# A lower bound from local energies: 8 electrons in 6 orbitals of thioformamide

Thioformamide (CH₃NS, SMILES NC=S). It lies in the xy plane. Bond lengths in Å: N–C 1.34; C–S 1.63; C–H6 1.09. We keep 8 electrons in 6 atom-centred combinations of RHF/cc-pVDZ orbitals, and freeze the other 24. They are 1 = pz(N), 2 = pz(C), 3 = pz(S), 4 = p(S), 5 = sp(C→H6), 6 = s(H6). Only the Coulomb integrals (pp|qq) and the larger exchange integrals (pq|pq) are kept, and the mean field of the others is included in h. Off-diagonal elements of h that are smaller than 20 millihartree are dropped.

H = Σ h_pq E_pq + ½ Σ (pq|rs) (E_pq E_rs − δ_qr E_ps), where E_pq = a†_p↑ a_q↑ + a†_p↓ a_q↓. It is defined by these rounded integrals, in units of 5 millihartree, with h_pq = h_qp and (pq|rs) = (qp|rs) = (rs|pq). Any others are zero.
h11 = −501, h22 = −580, h33 = −486, h44 = −488, h55 = −614, h66 = −470, h12 = −28, h23 = −23, h45 = 17, h46 = −6, h56 = −82
(11|11) = 137, (11|22) = 68, (11|33) = 39, (11|44) = 40, (11|55) = 65, (11|66) = 48, (22|22) = 126, (22|33) = 58, (22|44) = 56, (22|55) = 125, (22|66) = 76, (33|33) = 95, (33|44) = 83, (33|55) = 55, (33|66) = 41, (44|44) = 92, (44|55) = 55, (44|66) = 42, (55|55) = 167, (55|66) = 102, (66|66) = 160
(25|25) = 14, (34|34) = 5

Proved bounds are rounded outwards, and the gaps between them come from the printed numbers. Means, estimates and other approximate numbers below are rounded one at a time, so a list of them can miss its exact total in the last digit, and one that shows as zero may just be small. The bounds and gains that are used to compare choices come from unrounded coefficients, so a proof with rounded ones can differ from them. Choices that are combined are tuned again together, so their gains do not simply add.

The aim is to bound the lowest energy E with four up and four down electrons from below, using only a guess at the sizes of the ground state's amplitudes.

## A trial state

For an upper bound use a Gutzwiller state ψ. Start from the determinant with these molecular orbitals, given as unnormalized combinations of orbitals 1 to 6:
two electrons in each of (10, 3, −1, 0, 0, 0), (−1, 8, 20, 0, 0, 0), (0, 0, 0, 20, −1, 2) and (0, 0, 0, 0, 20, 19)
Expand it in occupations of the original orbitals, and multiply each term by g_p for every doubly occupied p, with g = (0.6, 0.85, 0.5, 0.8, 0.9, 0.75).
Let z1 be the number of electrons in orbital 1 minus one, m1 its up electrons minus its down electrons, and so on. Summing exactly over the determinants of ψ gives, after rounding,
⟨z⟩ ≈ (0.70, −0.16, 0.46, 0.97, 0.13, −0.10)
⟨z²⟩ ≈ (0.72, 0.41, 0.51, 0.97, 0.42, 0.41)
The off-diagonal elements of h contribute −231.887 to its energy and the rest of H −2339.196, both rounded up, so E ≤ −2571.08.

## One square for each pair of determinants

Choose any positive number u_I for each determinant I. If H connects I and J by the element t, take the vector v = u_J |I⟩ ± u_I |J⟩, with the sign of t. The nonnegative operator |t| v v†/(u_I u_J) has that same element, and has |t| u_J/u_I and |t| u_I/u_J on its diagonal. Subtracting one of these for every such pair leaves a diagonal operator, with the values
e_I = H_II − Σ_J |H_IJ| u_J/u_I, summed over J ≠ I.
So E is at least the lowest of these local energies, which is Barta's inequality. The off-diagonal elements of H are the h_pq, for an electron that moves between p and q, and the exchange integrals (pq|pq), for two opposite spins that change places or a pair that moves. Measure the local energies from −2389, the lowest H_II, and write a determinant by what each orbital holds.

Taking every u = 1 gives Gershgorin's bound.

The lowest local energies are those of these determinants, and of any with the same sum:
|2↑↓2↑↓⟩: 0 − 2·82 − 2·23 − 28 − 17 − 6 = −261
|2↑↓2↓↑⟩: 14 − 2·82 − 2·23 − 28 − 17 − 14 − 6 = −261
|2022↑↓⟩: 31 − 2·82 − 2·28 − 2·23 − 17 − 6 = −258
So E ≥ −2389 − 261 = −2650. The mean local energy, weighted by u², is about −28.49.
That mean is the energy of u itself when the signs are ignored, so no choice of u can give a bound above it.

## Improving the guess

Raising u for a determinant raises its own local energy and lowers its neighbours'. So u should grow where the local energy is lowest. Take u to be a product of factors g^f, like a Jastrow factor, where each f is a simple function of the occupations. These are the families to try:
- each orbital's charge: z1, z2, z3, z4, z5, z6
- Gutzwiller factors: z1², z2², z3², z4², z5², z6²
- spins across the strong hops: m1 m2, m5 m6
- charges across the strong hops: z1 z2, z5 z6
- both ends of a strong hop charged: z1² z2², z5² z6²
- other pairs of charges: z1 z5, z2 z3, z2 z4, z2 z5, z2 z6, z3 z4
- other coupled spins: m2 m3, m2 m5, m3 m4, m4 m5, m4 m6
A family is promising if it accounts for much of the variation in the local energy. So each round shows the share of its variance, weighted by u², that a least-squares fit gains from the family. But the bound depends only on the lowest local energies, so a family helps only if it tells those determinants from their neighbours. The last column is the lowest local energy with that family added, when all the g are tuned to make it highest (computed, not proved). We take the best by that column, for up to four rounds. After each choice we tune the g with a preference for values near 1, round them, and then adjust them in steps of 0.01 to raise the bound. That preference, as well as the rounding, can leave the bound below the value in the table.

## Round 1

| family | share of the variance | lowest local energy |
| --- | --- | --- |
| each orbital's charge | 68% | −235.9 |
| Gutzwiller factors | 25% | −229.8 |
| spins across the strong hops | 15% | −251.1 |
| charges across the strong hops | 45% | −242.3 |
| both ends of a strong hop charged | 14% | −254.0 |
| other pairs of charges | 20% | −247.6 |
| other coupled spins | 1% | −247.5 |

Take Gutzwiller factors. Tuning, rounding and adjusting the g gives
u = 2.04^(z1²) · 0.79^(z2²) · 1.74^(z3²) · 2.32^(z4²) · 0.83^(z5²) · 1.08^(z6²)

The lowest local energies are those of these determinants, and of any with the same sum, where the ratios are shown rounded:
|2↑↓2↑↓⟩: 0 − 164·0.89640 − 46·1.37460 − 28·0.38725 − 17·0.35776 − 6·0.46552 ≈ −229.96
|2↑↓2↓↑⟩: 14 − 164·0.89640 − 46·1.37460 − 14·1.00000 − 28·0.38725 − 17·0.35776 − 6·0.46552 ≈ −229.96
|202220⟩: 40 − 164·1.1156 − 56·0.6205 − 46·0.7275 − 14·1.0000 − 12·0.3991 ≈ −229.96
So E ≥ −2389 − 229.96 = −2618.96. The mean local energy, weighted by u², is about −18.18.

## Round 2

| family | share of the variance | lowest local energy |
| --- | --- | --- |
| each orbital's charge | 48% | −208.9 |
| spins across the strong hops | 5% | −228.3 |
| charges across the strong hops | 43% | −215.2 |
| both ends of a strong hop charged | 1% | −227.5 |
| other pairs of charges | 11% | −206.0 |
| other coupled spins | 3% | −227.6 |

Take other pairs of charges. Tuning, rounding and adjusting the g gives
u = 1.07^(z1²) · 0.7^(z2²) · 0.64^(z3²) · 1.26^(z4²) · 0.78^(z5²) · 1.09^(z6²) · 1.09^(z1 z5) · 0.64^(z2 z3) · 0.79^(z2 z4) · 0.86^(z2 z5) · 0.93^(z2 z6) · 1.17^(z3 z4)

The lowest local energies are those of these determinants, and of any with the same sum, where the ratios are shown rounded:
|202↑2↓⟩: 39 − 82·1.18555 − 46·1.22857 − 56·0.67417 − 17·1.88759 − 6·1.89164 − 6·0.99714 − 14·0.34475 ≈ −206.73
|202220⟩: 40 − 164·0.99786 − 46·0.89199 − 56·0.57268 − 12·0.52864 − 14·0.24877 ≈ −206.58
|↑2↓202⟩: 110 − 164·1.08766 − 28·1.64153 − 34·1.10766 − 23·1.25215 − 14·1.85259 ≈ −206.74
So E ≥ −2389 − 206.74 = −2595.74. The mean local energy, weighted by u², is about −35.15.

## Round 3

| family | share of the variance | lowest local energy |
| --- | --- | --- |
| each orbital's charge | 53% | −190.2 |
| spins across the strong hops | 6% | −200.4 |
| charges across the strong hops | 54% | −198.4 |
| both ends of a strong hop charged | 0% | −198.3 |
| other coupled spins | 3% | −198.6 |

Take each orbital's charge. Tuning, rounding and adjusting the g gives
u = 0.9^(z1²) · 0.8^(z2²) · 0.63^(z3²) · 0.86^(z4²) · 0.93^(z5²) · 0.89^(z6²) · 1.01^(z1 z5) · 0.77^(z2 z3) · 1.5^(z2 z5) · 1.65^(z2 z6) · 0.46^(z3 z4) · 0.92^(z1) · 0.51^(z2) · 2.03^(z3) · 3.3^(z4) · 0.59^(z5) · 0.53^(z6)

The lowest local energies are those of these determinants, and of any with the same sum, where the ratios are shown rounded:
|2↑2↓↑↓⟩: 4 − 82·0.931 − 82·0.736 − 17·2.037 − 28·0.379 − 23·0.319 − 17·0.314 ≈ −190.61
|↑↓22↓↑⟩: 27 − 82·0.92140 − 82·0.74353 − 28·1.68678 − 23·0.69353 − 28·0.30733 − 17·0.42031 − 6·0.36132 ≈ −190.62
|↑↓22↑↓⟩: 41 − 82·0.92140 − 82·0.74353 − 28·1.68678 − 23·0.69353 − 14·1.00000 − 28·0.30733 − 17·0.42031 − 6·0.36132 ≈ −190.62
So E ≥ −2389 − 190.63 = −2579.63. The mean local energy, weighted by u², is about −114.74.

## Round 4

| family | share of the variance | lowest local energy |
| --- | --- | --- |
| spins across the strong hops | 32% | −188.5 |
| charges across the strong hops | 20% | −188.0 |
| both ends of a strong hop charged | 9% | −188.3 |
| other coupled spins | 14% | −187.7 |

Take other coupled spins. Tuning, rounding and adjusting the g gives
u = 0.71^(z1²) · 0.96^(z2²) · 0.81^(z3²) · 1.02^(z4²) · 0.99^(z5²) · 0.85^(z6²) · 1.01^(z1 z5) · 0.64^(z2 z3) · 1.24^(z2 z4) · 1.3^(z2 z5) · 1.43^(z2 z6) · 0.66^(z3 z4) · 0.96^(z1) · 0.54^(z2) · 1.93^(z3) · 2.49^(z4) · 0.67^(z5) · 0.6^(z6) · 0.54^(m2 m3) · 1.03^(m2 m5) · 1.48^(m4 m5) · 1.57^(m4 m6)

The lowest local energies are those of these determinants, and of any with the same sum, where the ratios are shown rounded:
|2↑↓2↓↑⟩: 14 − 82·0.977544 − 82·0.768505 − 23·1.285562 − 28·0.524551 − 23·0.355240 − 14·0.291600 − 17·0.173049 − 6·0.135678 ≈ −189.44
|↑↓22↑↓⟩: 41 − 82·0.9679 − 82·0.7762 − 28·1.5727 − 23·0.6417 − 14·1.0000 − 28·0.3134 − 17·0.2596 − 6·0.2056 ≈ −189.23
|202↑↓2⟩: 101 − 82·1.36212 − 17·3.80510 − 6·5.60983 − 28·0.77794 − 28·0.73328 − 23·0.62812 − 23·0.59206 − 17·0.58699 ≈ −189.40
So E ≥ −2389 − 189.45 = −2578.45. The mean local energy, weighted by u², is about −114.44.

## Where the slack is

The bound is about 7.37 below the upper bound. In ψ the squares account for 2.82 of that, and local energies above the lowest for 4.55. A perfect u would give about −2572.07 (computed, not proved), which is the lowest energy if every off-diagonal element of H is made negative. The rest of the way to E is the price of ignoring the signs, which can't all be favourable around every loop of moves.

## Result

So −2578.45 ≤ E ≤ −2571.08 is proved for this Hamiltonian. The window is 7.37 wide (about 37 millihartree). Diagonalizing in floating point gives E ≈ −2572.06, which isn't part of the proof.

# The same method for 8 electrons in 6 orbitals of thioformamide with its C–H6 bond stretched to 1.25 Å

Thioformamide (CH₃NS, SMILES NC=S), with its C–H6 bond stretched from 1.09 to 1.25 Å. It lies in the xy plane. Bond lengths in Å: N–C 1.34; C–S 1.63. We keep 8 electrons in 6 atom-centred combinations of RHF/cc-pVDZ orbitals, and freeze the other 24. They are 1 = pz(N), 2 = pz(C), 3 = pz(S), 4 = p(S), 5 = sp(C→H6), 6 = s(H6). Only the Coulomb integrals (pp|qq) and the larger exchange integrals (pq|pq) are kept, and the mean field of the others is included in h. Off-diagonal elements of h that are smaller than 20 millihartree are dropped.

H = Σ h_pq E_pq + ½ Σ (pq|rs) (E_pq E_rs − δ_qr E_ps), where E_pq = a†_p↑ a_q↑ + a†_p↓ a_q↓. It is defined by these rounded integrals, in units of 5 millihartree, with h_pq = h_qp and (pq|rs) = (qp|rs) = (rs|pq). Any others are zero.
h11 = −499, h22 = −571, h33 = −484, h44 = −486, h55 = −601, h66 = −456, h12 = −28, h23 = −23, h45 = 16, h46 = −5, h56 = −64
(11|11) = 137, (11|22) = 68, (11|33) = 39, (11|44) = 40, (11|55) = 65, (11|66) = 46, (22|22) = 126, (22|33) = 58, (22|44) = 56, (22|55) = 122, (22|66) = 70, (33|33) = 95, (33|44) = 83, (33|55) = 54, (33|66) = 40, (44|44) = 92, (44|55) = 54, (44|66) = 41, (55|55) = 160, (55|66) = 93, (66|66) = 152
(25|25) = 13, (34|34) = 5

The aim is to bound the lowest energy E with four up and four down electrons from below, using only a guess at the sizes of the ground state's amplitudes.

## A trial state

For an upper bound use a Gutzwiller state ψ. Start from the determinant with these molecular orbitals, given as unnormalized combinations of orbitals 1 to 6:
two electrons in each of (50, 14, −5, 0, 0, 0), (−1, 10, 25, 0, 0, 0), (0, 0, 0, 50, −3, 4) and (0, 0, 0, −1, 50, 48)
Expand it in occupations of the original orbitals, and multiply each term by g_p for every doubly occupied p, with g = (0.6, 0.85, 0.5, 0.75, 0.9, 0.7).
Summing exactly over the determinants of ψ gives, after rounding,
⟨z⟩ ≈ (0.73, −0.18, 0.45, 0.97, 0.14, −0.11)
⟨z²⟩ ≈ (0.74, 0.42, 0.50, 0.97, 0.41, 0.40)
The off-diagonal elements of h contribute −194.806 to its energy and the rest of H −2321.744, both rounded up, so E ≤ −2516.55.

## One square for each pair of determinants

The off-diagonal elements of H are the h_pq, for an electron that moves between p and q, and the exchange integrals (pq|pq), for two opposite spins that change places or a pair that moves. Measure the local energies from −2370, the lowest H_II, and write a determinant by what each orbital holds.

Taking every u = 1 gives Gershgorin's bound.

The lowest local energies are those of these determinants, and of any with the same sum:
|2↑↓2↑↓⟩: 0 − 2·64 − 2·23 − 28 − 16 − 5 = −223
|2↑↓2↓↑⟩: 13 − 2·64 − 2·23 − 28 − 16 − 13 − 5 = −223
|2022↑↓⟩: 30 − 2·64 − 2·28 − 2·23 − 16 − 5 = −221
So E ≥ −2370 − 223 = −2593. The mean local energy, weighted by u², is about −16.28.

## Improving the guess

Take u to be a product of factors g^f, like a Jastrow factor, where each f is a simple function of the occupations. These are the families to try:
- each orbital's charge: z1, z2, z3, z4, z5, z6
- Gutzwiller factors: z1², z2², z3², z4², z5², z6²
- spins across the strong hops: m1 m2, m2 m3, m5 m6
- charges across the strong hops: z1 z2, z2 z3, z5 z6
- both ends of a strong hop charged: z1² z2², z2² z3², z5² z6²
- other pairs of charges: z1 z5, z2 z4, z2 z5, z2 z6, z3 z4, z3 z5
- other coupled spins: m2 m5, m3 m4, m4 m5, m4 m6
The last column is the lowest local energy with that family added, when all the g are tuned to make it highest (computed, not proved).

## Round 1

| family | share of the variance | lowest local energy |
| --- | --- | --- |
| each orbital's charge | 66% | −198.6 |
| Gutzwiller factors | 27% | −191.3 |
| spins across the strong hops | 14% | −210.3 |
| charges across the strong hops | 40% | −203.1 |
| both ends of a strong hop charged | 15% | −214.3 |
| other pairs of charges | 22% | −211.4 |
| other coupled spins | 1% | −212.9 |

Take Gutzwiller factors. Tuning, rounding and adjusting the g gives
u = 1.97^(z1²) · 0.78^(z2²) · 1.64^(z3²) · 2.19^(z4²) · 0.87^(z5²) · 1.01^(z6²)

The lowest local energies are those of these determinants, and of any with the same sum, where the ratios are shown rounded:
|2↑2↓↑↓⟩: 4 − 128·0.8787 − 32·1.9053 − 28·0.3959 − 23·0.4756 ≈ −191.47
|202220⟩: 44 − 128·1.13804 − 56·0.65079 − 46·0.78174 − 13·1.00000 − 10·0.45210 ≈ −191.59
|↑2↓202⟩: 103 − 128·1.1380 − 28·2.5256 − 23·2.1026 − 32·0.5249 − 13·1.0000 ≈ −191.54
So E ≥ −2370 − 191.6 = −2561.6. The mean local energy, weighted by u², is about −8.30.

## Round 2

| family | share of the variance | lowest local energy |
| --- | --- | --- |
| each orbital's charge | 47% | −172.5 |
| spins across the strong hops | 6% | −190.0 |
| charges across the strong hops | 40% | −174.6 |
| both ends of a strong hop charged | 1% | −189.7 |
| other pairs of charges | 12% | −170.1 |
| other coupled spins | 1% | −189.7 |

Take other pairs of charges. Tuning, rounding and adjusting the g gives
u = 1.47^(z1²) · 0.88^(z2²) · 0.94^(z3²) · 1.34^(z4²) · 0.81^(z5²) · 0.97^(z6²) · 1.04^(z1 z5) · 0.9^(z2 z4) · 0.88^(z2 z5) · 0.97^(z2 z6) · 1.37^(z3 z4) · 1.07^(z3 z5)

The lowest local energies are those of these determinants, and of any with the same sum, where the ratios are shown rounded:
|2↑2↓↑↓⟩: 4 − 64·0.874327 − 64·0.706057 − 23·0.936170 − 16·1.336267 − 28·0.598639 − 16·0.881630 ≈ −170.92
|↑↓22↓↑⟩: 27 − 64·0.8407 − 64·0.7343 − 28·1.4373 − 28·1.1642 − 23·0.6150 − 16·0.4721 − 5·0.5284 ≈ −170.98
|↑↓22↑↓⟩: 40 − 64·0.8407 − 64·0.7343 − 28·1.4373 − 28·1.1642 − 23·0.6150 − 13·1.0000 − 16·0.4721 − 5·0.5284 ≈ −170.98
So E ≥ −2370 − 170.99 = −2540.99. The mean local energy, weighted by u², is about −30.73.

## Round 3

| family | share of the variance | lowest local energy |
| --- | --- | --- |
| each orbital's charge | 60% | −154.0 |
| spins across the strong hops | 8% | −164.4 |
| charges across the strong hops | 56% | −157.6 |
| both ends of a strong hop charged | 1% | −163.3 |
| other coupled spins | 2% | −164.7 |

Take each orbital's charge. Tuning, rounding and adjusting the g gives
u = 0.8^(z1²) · 0.9^(z2²) · 0.71^(z3²) · 0.89^(z4²) · 0.9^(z5²) · 0.88^(z6²) · 1.05^(z1 z5) · 1.26^(z2 z4) · 1.55^(z2 z5) · 1.67^(z2 z6) · 0.56^(z3 z4) · 1.05^(z3 z5) · 1.23^(z1) · 0.41^(z2) · 1.71^(z3) · 3.2^(z4) · 0.62^(z5) · 0.59^(z6)

The lowest local energies are those of these determinants, and of any with the same sum, where the ratios are shown rounded:
|↑↓22↓↑⟩: 27 − 64·0.874 − 28·1.714 − 64·0.718 − 23·0.684 − 28·0.302 − 16·0.367 − 5·0.326 ≈ −154.57
|↑↓22↑↓⟩: 40 − 64·0.874 − 28·1.714 − 64·0.718 − 23·0.684 − 13·1.000 − 28·0.302 − 16·0.367 − 5·0.326 ≈ −154.57
|202220⟩: 44 − 128·1.0115 − 46·0.7463 − 56·0.5156 − 10·0.3172 − 13·0.2048 ≈ −154.51
So E ≥ −2370 − 154.57 = −2524.57. The mean local energy, weighted by u², is about −96.19.

## Round 4

| family | share of the variance | lowest local energy |
| --- | --- | --- |
| spins across the strong hops | 38% | −152.7 |
| charges across the strong hops | 10% | −152.2 |
| both ends of a strong hop charged | 6% | −152.6 |
| other coupled spins | 9% | −153.3 |

Take charges across the strong hops. Tuning, rounding and adjusting the g gives
u = 0.66^(z1²) · 0.69^(z2²) · 0.85^(z3²) · 1.27^(z4²) · 0.68^(z5²) · 0.59^(z6²) · 1.05^(z1 z5) · 1.04^(z2 z4) · 0.98^(z2 z5) · 1.05^(z2 z6) · 0.77^(z3 z4) · 1.06^(z3 z5) · 1.53^(z1) · 0.66^(z2) · 1.03^(z3) · 2.14^(z4) · 0.69^(z5) · 0.65^(z6) · 0.63^(z1 z2) · 0.91^(z2 z3) · 0.51^(z5 z6)

The lowest local energies are those of these determinants, and of any with the same sum, where the ratios are shown rounded:
|2↑↓2↑↓⟩: 0 − 64·0.87683 − 64·0.70577 − 23·1.18205 − 28·0.46902 − 23·0.35141 − 16·0.18127 − 5·0.14111 ≈ −153.29
|2↑2↓↑↓⟩: 4 − 64·0.9294 − 64·0.6658 − 16·1.8530 − 28·0.4104 − 23·0.3277 − 16·0.4025 ≈ −153.21
|2↑↓2↓↑⟩: 13 − 64·0.87683 − 64·0.70577 − 23·1.18205 − 28·0.46902 − 13·1.00000 − 23·0.35141 − 16·0.18127 − 5·0.14111 ≈ −153.29
So E ≥ −2370 − 153.3 = −2523.3. The mean local energy, weighted by u², is about −105.39.

## Where the slack is

The bound is about 6.75 below the upper bound. In ψ the squares account for 3.38 of that, and local energies above the lowest for 3.37. A perfect u would give about −2517.75 (computed, not proved), which is the lowest energy if every off-diagonal element of H is made negative. The rest of the way to E is the price of ignoring the signs, which can't all be favourable around every loop of moves.

## Result

So −2523.30 ≤ E ≤ −2516.55 is proved for this Hamiltonian. The window is 6.75 wide (about 34 millihartree). Diagonalizing in floating point gives E ≈ −2517.73, which isn't part of the proof.

# The same method for 8 electrons in 6 orbitals of thioformamide with its C–H6 bond stretched to 1.80 Å

Thioformamide (CH₃NS, SMILES NC=S), with its C–H6 bond stretched from 1.09 to 1.80 Å. It lies in the xy plane. Bond lengths in Å: N–C 1.34; C–S 1.63. We keep 8 electrons in 6 atom-centred combinations of RHF/cc-pVDZ orbitals, and freeze the other 24. They are 1 = pz(N), 2 = pz(C), 3 = pz(S), 4 = p(S), 5 = sp(C→H6), 6 = s(H6). Only the Coulomb integrals (pp|qq) and the larger exchange integrals (pq|pq) are kept, and the mean field of the others is included in h. Off-diagonal elements of h that are smaller than 20 millihartree are dropped.

H = Σ h_pq E_pq + ½ Σ (pq|rs) (E_pq E_rs − δ_qr E_ps), where E_pq = a†_p↑ a_q↑ + a†_p↓ a_q↓. It is defined by these rounded integrals, in units of 5 millihartree, with h_pq = h_qp and (pq|rs) = (qp|rs) = (rs|pq). Any others are zero.
h11 = −493, h22 = −550, h33 = −479, h44 = −482, h55 = −562, h66 = −404, h12 = −28, h23 = −23, h45 = 16, h46 = −4, h56 = −30
(11|11) = 138, (11|22) = 68, (11|33) = 39, (11|44) = 40, (11|55) = 64, (11|66) = 40, (22|22) = 127, (22|33) = 58, (22|44) = 56, (22|55) = 114, (22|66) = 55, (33|33) = 95, (33|44) = 83, (33|55) = 53, (33|66) = 35, (44|44) = 93, (44|55) = 54, (44|66) = 36, (55|55) = 139, (55|66) = 70, (66|66) = 131
(25|25) = 10, (34|34) = 5

The aim is to bound the lowest energy E with four up and four down electrons from below, using only a guess at the sizes of the ground state's amplitudes.

## A trial state

For an upper bound use a Gutzwiller state ψ. Start from the determinant with these molecular orbitals, given as unnormalized combinations of orbitals 1 to 6:
two electrons in each of (10, 3, −1, 0, 0, 0), (0, 2, 5, 0, 0, 0), (0, 0, 0, 10, −1, 2) and (0, 0, 0, 0, 4, 5)
Expand it in occupations of the original orbitals, and multiply each term by g_p for every doubly occupied p, with g = (0.6, 0.8, 0.5, 0.7, 0.8, 0.5).
Summing exactly over the determinants of ψ gives, after rounding,
⟨z⟩ ≈ (0.71, −0.20, 0.49, 0.91, 0.06, 0.03)
⟨z²⟩ ≈ (0.72, 0.41, 0.53, 0.91, 0.32, 0.29)
The off-diagonal elements of h contribute −129.817 to its energy and the rest of H −2259.019, both rounded up, so E ≤ −2388.83.

## One square for each pair of determinants

The off-diagonal elements of H are the h_pq, for an electron that moves between p and q, and the exchange integrals (pq|pq), for two opposite spins that change places or a pair that moves. Measure the local energies from −2304, the lowest H_II, and write a determinant by what each orbital holds.

Taking every u = 1 gives Gershgorin's bound.

The lowest local energies are those of these determinants, and of any with the same sum:
|2↑↓2↑↓⟩: 0 − 2·30 − 2·23 − 28 − 16 − 4 = −154
|2↑↓2↓↑⟩: 10 − 2·30 − 2·23 − 28 − 16 − 10 − 4 = −154
|2022↑↓⟩: 28 − 2·30 − 2·28 − 2·23 − 16 − 4 = −154
So E ≥ −2304 − 154 = −2458. The mean local energy, weighted by u², is about 2.22.

## Improving the guess

Take u to be a product of factors g^f, like a Jastrow factor, where each f is a simple function of the occupations. These are the families to try:
- each orbital's charge: z1, z2, z3, z4, z5, z6
- Gutzwiller factors: z1², z2², z3², z4², z5², z6²
- spins across the strong hops: m1 m2, m2 m3, m4 m5, m5 m6
- charges across the strong hops: z1 z2, z2 z3, z4 z5, z5 z6
- both ends of a strong hop charged: z1² z2², z2² z3², z4² z5², z5² z6²
- other pairs of charges: z1 z5, z2 z4, z2 z5, z2 z6, z3 z4, z3 z5
- other coupled spins: m2 m5, m3 m4, m4 m6
The last column is the lowest local energy with that family added, when all the g are tuned to make it highest (computed, not proved).

## Round 1

| family | share of the variance | lowest local energy |
| --- | --- | --- |
| each orbital's charge | 61% | −130.7 |
| Gutzwiller factors | 32% | −122.9 |
| spins across the strong hops | 12% | −132.6 |
| charges across the strong hops | 23% | −133.7 |
| both ends of a strong hop charged | 20% | −140.5 |
| other pairs of charges | 26% | −142.0 |
| other coupled spins | 1% | −152.1 |

Take Gutzwiller factors. Tuning, rounding and adjusting the g gives
u = 1.63^(z1²) · 0.83^(z2²) · 1.32^(z3²) · 1.42^(z4²) · 1.04^(z5²) · 0.72^(z6²)

The lowest local energies are those of these determinants, and of any with the same sum, where the ratios are shown rounded:
|2↑↓2↑↓⟩: 0 − 46·1.0956 − 60·0.7488 − 28·0.5092 − 16·0.7324 − 4·0.5070 ≈ −123.33
|2↑↓2↓↑⟩: 10 − 46·1.0956 − 60·0.7488 − 28·0.5092 − 16·0.7324 − 10·1.0000 − 4·0.5070 ≈ −123.33
|202↑2↓⟩: 21 − 46·0.9127 − 56·0.7392 − 16·1.3654 − 30·0.6923 − 10·1.0000 − 8·1.0224 ≈ −123.17
So E ≥ −2304 − 123.33 = −2427.33. The mean local energy, weighted by u², is about 0.10.

## Round 2

| family | share of the variance | lowest local energy |
| --- | --- | --- |
| each orbital's charge | 49% | −108.0 |
| spins across the strong hops | 5% | −122.9 |
| charges across the strong hops | 29% | −107.1 |
| both ends of a strong hop charged | 1% | −122.9 |
| other pairs of charges | 22% | −107.1 |
| other coupled spins | 1% | −122.9 |

Take charges across the strong hops. Tuning, rounding and adjusting the g gives
u = 1.03^(z1²) · 0.57^(z2²) · 0.79^(z3²) · 1.34^(z4²) · 0.86^(z5²) · 0.56^(z6²) · 0.59^(z1 z2) · 0.65^(z2 z3) · 0.66^(z5 z6)

The lowest local energies are those of these determinants, and of any with the same sum, where the ratios are shown rounded:
|2↑↓2↑↓⟩: 0 − 60·0.7297 − 23·1.1742 − 28·0.5534 − 16·0.6418 − 23·0.4087 − 4·0.4179 ≈ −107.62
|2↑↓2↓↑⟩: 10 − 60·0.7297 − 23·1.1742 − 28·0.5534 − 16·0.6418 − 10·1.0000 − 23·0.4087 − 4·0.4179 ≈ −107.62
|↑↓2↑↓2⟩: 66 − 30·1.5357 − 28·1.5309 − 16·1.7461 − 28·0.6468 − 23·0.7215 − 16·0.7606 − 4·2.3929 ≈ −107.32
So E ≥ −2304 − 107.63 = −2411.63. The mean local energy, weighted by u², is about −39.19.

## Round 3

| family | share of the variance | lowest local energy |
| --- | --- | --- |
| each orbital's charge | 27% | −103.8 |
| spins across the strong hops | 14% | −106.5 |
| both ends of a strong hop charged | 2% | −106.5 |
| other pairs of charges | 28% | −93.0 |
| other coupled spins | 4% | −107.0 |

Take other pairs of charges. Tuning, rounding and adjusting the g gives
u = 0.89^(z1²) · 0.59^(z2²) · 0.73^(z3²) · 1.68^(z4²) · 0.65^(z5²) · 0.5^(z6²) · 0.67^(z1 z2) · 0.65^(z2 z3) · 1.02^(z4 z5) · 0.52^(z5 z6) · 0.91^(z1 z5) · 0.73^(z2 z4) · 0.54^(z2 z5) · 0.7^(z2 z6) · 0.85^(z3 z4) · 0.95^(z3 z5)

The lowest local energies are those of these determinants, and of any with the same sum, where the ratios are shown rounded:
|2↑2↓↑↓⟩: 3 − 30·0.7230 − 16·1.0889 − 16·1.0526 − 30·0.5403 − 23·0.5415 − 28·0.4309 ≈ −93.68
|202↑2↓⟩: 21 − 16·1.8798 − 56·0.4922 − 46·0.5748 − 30·0.6864 − 4·1.3430 − 10·0.2538 − 4·0.5254 ≈ −93.68
|2022↑↓⟩: 28 − 46·0.8684 − 56·0.6054 − 30·0.7144 − 30·0.5468 − 16·0.5320 − 4·0.3651 ≈ −93.66
So E ≥ −2304 − 93.69 = −2397.69. The mean local energy, weighted by u², is about −49.82.

## Round 4

| family | share of the variance | lowest local energy |
| --- | --- | --- |
| each orbital's charge | 10% | −90.9 |
| spins across the strong hops | 28% | −92.4 |
| both ends of a strong hop charged | 3% | −92.2 |
| other coupled spins | 7% | −92.5 |

Take each orbital's charge. Tuning, rounding and adjusting the g gives
u = 0.75^(z1²) · 0.68^(z2²) · 0.78^(z3²) · 1.18^(z4²) · 0.71^(z5²) · 0.54^(z6²) · 0.7^(z1 z2) · 0.83^(z2 z3) · 0.61^(z5 z6) · 1.12^(z1 z5) · 1.06^(z2 z4) · 0.98^(z2 z5) · 1.05^(z2 z6) · 0.75^(z3 z4) · 1.11^(z3 z5) · 1.36^(z1) · 0.66^(z2) · 1.2^(z3) · 1.57^(z4) · 0.72^(z5) · 0.82^(z6)

The lowest local energies are those of these determinants, and of any with the same sum, where the ratios are shown rounded:
|2↑↓2↑↓⟩: 0 − 23·1.17441 − 30·0.63912 − 30·0.61810 − 28·0.46640 − 23·0.34772 − 16·0.30905 − 4·0.23902 ≈ −91.69
|2↑↓2↓↑⟩: 10 − 23·1.17441 − 30·0.63912 − 30·0.61810 − 28·0.46640 − 10·1.00000 − 23·0.34772 − 16·0.30905 − 4·0.23902 ≈ −91.69
|220↑2↓⟩: 242 − 46·4.6037 − 16·5.1798 − 30·0.9198 − 4·2.6921 − 4·0.1508 ≈ −91.61
So E ≥ −2304 − 91.69 = −2395.69. The mean local energy, weighted by u², is about −60.50.

## Where the slack is

The bound is about 6.86 below the upper bound. In ψ the squares account for 3.74 of that, and local energies above the lowest for 3.11. Rounding accounts for the remaining 0.01. A perfect u would give about −2390.77 (computed, not proved), which is the lowest energy if every off-diagonal element of H is made negative. The rest of the way to E is the price of ignoring the signs, which can't all be favourable around every loop of moves.

## Result

So −2395.69 ≤ E ≤ −2388.83 is proved for this Hamiltonian. The window is 6.86 wide (about 34 millihartree). Diagonalizing in floating point gives E ≈ −2390.74, which isn't part of the proof.